Closed-form bounds for an acyclic C₁₄H₁₆ hydrocarbon in the Hubbard model

The molecule is C₁₄H₁₆, with the SMILES C=CC(C=C)=CC(C=C)=C(C=C)C=C. Its 14 carbons, numbered in that order, have one π orbital each, and the 13 bonds are 1–2–3–4–5, 6–7–8–9, 10–11–12, 13–14, 3–6, 7–10 and 10–13. The Hamiltonian is H = −t Σ hᵢⱼ + U Σ nᵢ↑nᵢ↓, where hᵢⱼ = Σσ (c†ᵢσ cⱼσ + h.c.) hops along a bond. Here t = 1 and U = 2.4, so energies are in units of t.

We bracket E₀, the lowest energy of this finite lattice model with 14 π electrons, from the bond graph and its spectrum. Working figures are rounded, while bounds come from interval arithmetic.

Bounds are rounded outwards (lower ones down, upper ones up), and working figures to the nearest. Gaps and percentages come from the printed bounds, and a percentage after “at least” is rounded down.

The graph is bipartite, with the seven atoms 1, 3, 5, 7, 9, 11 and 13 on one sublattice and seven on the other, so by Lieb's theorem the ground state has spin 0. Its adjacency matrix A has no zero eigenvalues, and the eigenvalues are ±x, where y = x² solves y⁷ − 13y⁶ + 63y⁵ − 145y⁴ + 169y³ − 97y² + 23y − 1 = 0. So x = 2.2271, 1.8769, 1.3863, 1 (twice), 0.7351 and 0.2348. Dropping the repulsion gives E₀ ≥ −2Σx ≥ −16.921.

Langer and Mattis's bound splits H − 8.4 by spin, into two copies of Tσ + 0.6Σsᵢ(nᵢσ − ½), where Tσ is one spin's hopping and sᵢ = 2nᵢ,−σ − 1 = ±1 is conserved. With s the diagonal matrix of those signs, each is at least −½tr√(A² + 0.36 − 0.6(As + sA)). Changing sign on one sublattice reverses only the last term, so by concavity it can be dropped:
E₀ ≥ 8.4 − tr√(A² + 0.36) ≈ 8.4 − 2(2.3065 + 1.9705 + 1.5106 + 2×1.1662 + 0.9489 + 0.6443) = −11.0264, and the certified bound is E₀ ≥ −11.027.

Counting closed walks avoids the eigenvalues. From tr A² = 26, Jensen's inequality gives E₀ ≥ 8.4 − 14√(13/7 + 0.36) ≥ −12.447. The graph has 13 bonds, 15 two-bond paths, 18 three-bond paths and three three-armed stars, so tr A⁴ = 2×13 + 4×15 = 86 and tr A⁶ = 2×13 + 12×15 + 6×18 + 12×3 = 350. The Gauss rule with these moments of y = x² has nodes at the roots of 22y² − 111y + 71, 0.7516 and 4.2939, with weights 9.6306 and 4.3694. It can only overestimate √(y + 0.36), whose fourth derivative is negative, so E₀ ≥ −11.180, which recovers 89% of the 1.420 that Jensen lost.

For upper bounds, let the two spins fill the negative levels of −A with opposite staggered potentials ±Δ. At Δ = 0.6, with ω = √(x² + Δ²), each eigenvalue ±x contributes −x²/ω to the hopping energy and Δ/ω to the total staggered moment.

x | eigenvalues | ω | x²/ω | Δ/ω
2.2271 | 2 | 2.3065 | 2.1504 | 0.2601
1.8769 | 2 | 1.9705 | 1.7877 | 0.3045
1.3863 | 2 | 1.5106 | 1.2722 | 0.3972
1.0000 | 4 | 1.1662 | 0.8575 | 0.5145
0.7351 | 2 | 0.9489 | 0.5695 | 0.6323
0.2348 | 2 | 0.6443 | 0.0856 | 0.9312

The hopping energy is −15.1608, and the moment per atom is m = 0.50776. Each atom's double occupancy is (1 − mᵢ²)/4, and uneven moments only lower the total, so this spin-density wave's repulsion is at most 8.4(1 − m²) ≈ 6.2343, and E₀ ≤ −8.926. A self-consistent unrestricted determinant reaches −8.990, with |n↑ − n↓| = 0.65 (12, 14), 0.64 (1, 5, 9), 0.52 (6), 0.46 (2, 4, 8, 11, 13), 0.43 (10) and 0.40 (3, 7) on the atoms in brackets.

The free determinant Φ can also be mixed with Σ(nᵢ↑ − ½)(nᵢ↓ − ½)Φ. Φ's bond orders pᵢⱼ = (sign A)ᵢⱼ are 0.883 (1–2), 0.443 (2–3), 0.684 (3–6), 0.528 (6–7), 0.438 (7–8), 0.601 (7–10), 0.889 (8–9), 0.463 (10–11) and 0.871 (11–12) up to symmetry. Before rounding, they have Σp⁴ = 3.684 over all pairs and Σp³ = 4.542 over bonds. By Wick's theorem the new state has norm² v = (14 + 2×3.684)/16 = 1.336, and lies (16.920 + 2×4.542)/(4v) = 4.866 above Φ. This two-state mixture has about −8.520 + 2.433 − √(2.433² + 5.76v), and gives E₀ ≤ −9.776.

With the two-state mixture, −11.027 ≤ E₀ ≤ −9.776, a gap of 13% of that state's binding energy from separate atoms. A matrix-product state of bond dimension 200 reaches −10.291, so at least 41% of that gap is on the upper side. Redoing the closed-form constructions at other U, with Δ retuned (to 0, the free determinant, for U ≤ 1), gives:

U | E₀ ≥ | ≤ spin-density wave | ≤ two-state mixture | gap to the best of these
0.5 | −15.312 | −15.170 | −15.237 | 0.49%
1 | −13.949 | −13.420 | −13.680 | 2.0%
2 | −11.753 | −10.039 | −10.842 | 8.4%
4 | −8.749 | −5.994 | −5.710 | 46%
8 | −5.573 | −3.179 | 3.954 | 75%
16 | −3.101 | −1.615 | 22.865 | 92%